A Delsarte–Yudin test of the axes through the 3-element subsets of 6 objects as a ground state of 1/r⁶ on ℝP⁴

N = 10 undirected axes in ℝ⁵ act as classical particles. Two at an angle θ have the distance r = sin θ. The energy E sums 1/r⁶ over all 45 pairs, and E₀ is its minimum. The candidate is the axes through the vectors in ℝ⁶ with 3 entries 3 and 3 entries −3, normalized, in the hyperplane of zero sum.

Bounds are rounded outwards (lower ones down, upper ones up).

Each has squared length 54. Moving j of the positive entries, in C(3, j) C(3, j) ways, lowers the dot product by 36j, so the inner product of the unit vectors is 1 − (2/3)j. Opposite points share an axis, so the counts at ± each inner product are added and halved.

With t = cos²θ, a pair has f(t) = 1/(1 − t)³. The zonal polynomials of ℝP⁴ are P₁ = (5t − 1)/4, P₂ = (21t² − 14t + 1)/8, P₃ = (429t³ − 495t² + 135t − 5)/64, … Decimals are calculated from unrounded values, and then rounded.
t | partners n | f | P₁ | P₂ | P₃
1/9 | 9 | 729/512 | −1/9 | −1/27 | 17/243
So E/N = ½ Σ n f = 6561/1024. The candidate's structure factors S_k = 1 + Σ n P_k are S₁ = 0, S₂ = 2/3, S₃ = 44/27, so it's a 1-design. Any configuration's S_k are sums of squares, and for h = Σ c_k P_k,
2E/N = 10c₀ − h(1) + Σ n (f − h) + Σ_(k≥1) c_k S_k.
A bound needs h ≤ f and c₁, c₂, … ≥ 0.

Equality needs h to touch f at the candidate's value of t, tangentially. That takes degree 1, which the design's strength covers. At t = 1/9, f = 729/512 and f′ = 19683/4096, so the tangent is h = 9477/5120 + (19683/5120) P₁. The slack f − h = (81/4096)(t − 1/9)²(451 − 630t + 243t²)/(1 − t)³ is nonnegative on [0, 1).

Hence E₀/N ≥ (10c₀ − h(1))/2 = (10 × 9477/5120 − 729/128)/2. Both slack sums vanish exactly on the candidate, so it is a ground state, and 6.40722 ≤ E₀/N ≤ 6.40723. Newton's products have no negative coefficient on P₁, P₂, …, so the proof works for every f with nonnegative derivatives: the candidate is universally optimal in Cohn and Kumar's sense.